The fourth S level of four bosons on a centre of charge 18, by projecting the repulsion

Four identical spinless bosons of unit mass and charge −1 move around a fixed charge Z = 18. In the continuum and in atomic units, H = Σᵢ(pᵢ²/2 − 18/rᵢ) + Σᵢ<ⱼ 1/rᵢⱼ. The sector S has L = 0 and even parity, with multiplets at E₁ ≤ E₂ ≤ …. Enclose E₄.

Bounds and ranges are rounded outwards (lower ends down, upper ends up), with the blocks' levels rounded down. The shares kept and each step's gap come from the printed numbers.

Without repulsion the orbitals lie at −162/n², and S begins with 1s⁴ at −648; 1s³2s at −526.5; 1s³3s at −504; 1s³4s at −496.125; 1s³5s at −492.48. So E₄ ≥ −496.125. As Z → ∞ the fourth level becomes 1s³4s. The hydrogenic Slater integrals of 1s³4s, in units of Z, are F⁰ = 5/8 for 1s²; F⁰ = 22513/390625, G⁰ = 22848/9765625 for 1s4s.

For a projector P on pair functions, Cauchy–Schwarz gives 1/r₁₂ ≥ P(P r₁₂ P)⁻¹P (Bazley). With a single function this replaces ⟨1/r₁₂⟩ by 1/⟨r₁₂⟩. At Z = 18 the six pairs of 1s³4s S are:
pair | number | ⟨1/r₁₂⟩ | ⟨r₁₂⟩ | share kept
1s² S | 3 | F⁰ = 11.25 | 0.1215 | 73%
1s4s S | 3 | F⁰ + G⁰ = 1.080 | 1.336 | 69%
Summed over pairs, that keeps 26.9 of a repulsion of 37.0.

Let P cover all pairs from 1s–4s, so that a boson outside this set feels no repulsion. Lower all omitted orbitals of each l to the first of them, written for instance ≥5s (Fox). This comparison Hamiltonian splits into blocks. The inner block, with all four in the set, has 35 states, starting at −596.721, −491.273, −473.886 and −467.946. The others have infinitely degenerate levels. Here are the lowest few, one for each symmetry of the core, which is named by its largest component:
1s³ S + ≥5s: −460.326 − 162/25 ≥ −466.806
1s² S + ≥2p, ≥2p: −315.432 − 162/4 − 162/4 ≥ −396.432
No such block undercuts −467.946, so E₄ ≥ −467.946.

Next we add hydrogenic shells or compact orbitals r^(l+j) exp(−36r), j = 0, 1, …, whose one-boson levels are also replaced by lower bounds. Compact (1,1) means one s and one p in all. At each step E₄ lies above the lesser of the two block columns, and below full CI in the same orbitals, all verified in interval arithmetic. Gaps are relative to 35.965, the best CI energy's rise above −496.125, and times leave out the integrals and the other moves.
step | added | states | inner block's fourth level | lowest other block | CI | gap | seconds | other moves tried, and their gaps
1 | 1s–4s | 35 | −467.946 | S + ≥5s at −466.806 | −458.465 | 26% | 0.04 | –
2 | compact (1,1) | 86 | −462.893 | S + ≥5s at −461.777 | −458.758 | 11% | 0.02 | 5s: 23%
3 | compact (2,2,1) | 247 | −461.723 | S + ≥5s at −460.650 | −459.105 | 7.3% | 0.07 | 5s: 8.6%
4 | 5s | 363 | −461.615 | S + ≥6s at −458.667 | −459.922 | 4.7% | 0.9 | compact (3,3,2,1): 5.6%; 2p: 7.2%
5 | compact (3,3,2,1) | 1006 | −461.204 | S + ≥6s at −458.322 | −460.004 | 3.3% | 0.1 | 6s: 4.4%; 2p: 4.7%
6 | compact (5,4,3,2) | 3032 | −460.944 | S + ≥6s at −458.158 | −460.074 | 2.4% | 1.7 | 6s: 3.1%; 2p: 3.3%
7 | compact (7,6,5,4,3) | 18890 | −460.698 | S + ≥6s at −457.971 | −460.118 | 1.6% | 11 | 6s: 2.2%; 2p: 2.4%
8 | 6s | 20518 | −460.673 | S + ≥7s at −456.778 | −460.149 | 1.5% | 12 | 2p: 1.6%
9 | 7s | 22303 | −460.666 | S + ≥8s at −456.003 | −460.160 | 1.4% | 30 | 2p: 1.4%
Thus −460.666 ≤ E₄ ≤ −460.160, from step 9.

These diagnostics are uncertified, and use unrounded values. The last CI state's repulsion of 34.9 comes mainly from the pair symmetries below. The fourth column is the share that the projection misses in each step's own CI state. The last is how far the fourth inner level, whichever state that then is, falls if this symmetry's repulsion is dropped.
symmetry | pairs | repulsion | missed at steps 1–9 | fall
S | 6.00 | 34.9 | 25%, 7.9%, 4.3%, 3.3%, 2.3%, 1.8%, 1.2%, 1.2%, 1.2% | 35.5
In all 0.43 is missed, 99.98% of it in S pairs, against a last gap of 0.506. Traces aside, the CI state (in brackets, the inner block's) has 4.000 (4.000) s bosons, and in unscreened orbitals it includes 78% (81%) 1s³4s, 15% (12%) 1s³5s, 3.9% (3.6%) 1s³3s and 1.2% (0.87%) 1s³6s.

The S continuum starts at the lowest S level of three bosons, which a separate calculation puts in [−453.06, −453.05]. So E₄ is bound by 7.10 to 7.62. Step 9's other eigenvalues put E₁ in [−583.579, −582.771], E₂ in [−482.514, −482.002] and E₃ in [−466.282, −465.786]. With the inner block's next level in place of its fourth, the lower bound on E₅ first clears −460.160 at step 4, with −458.964, and reaches −458.087 at step 9, which proves E₅ − E₄ ≥ 2.073.

Beyond first order, Δ = E₄ + (49/32)Z² − 2.05492Z lies in [−1.530, −1.023]. Projection and CI at other charges give:
Z = 6 (1s–7s, 2p + 25 compact): E₄ in [−43.960, −43.850], Δ in [−1.165, −1.054]
Z = 10 (1s–6s + 25 compact): E₄ in [−133.857, −133.622], Δ in [−1.282, −1.046]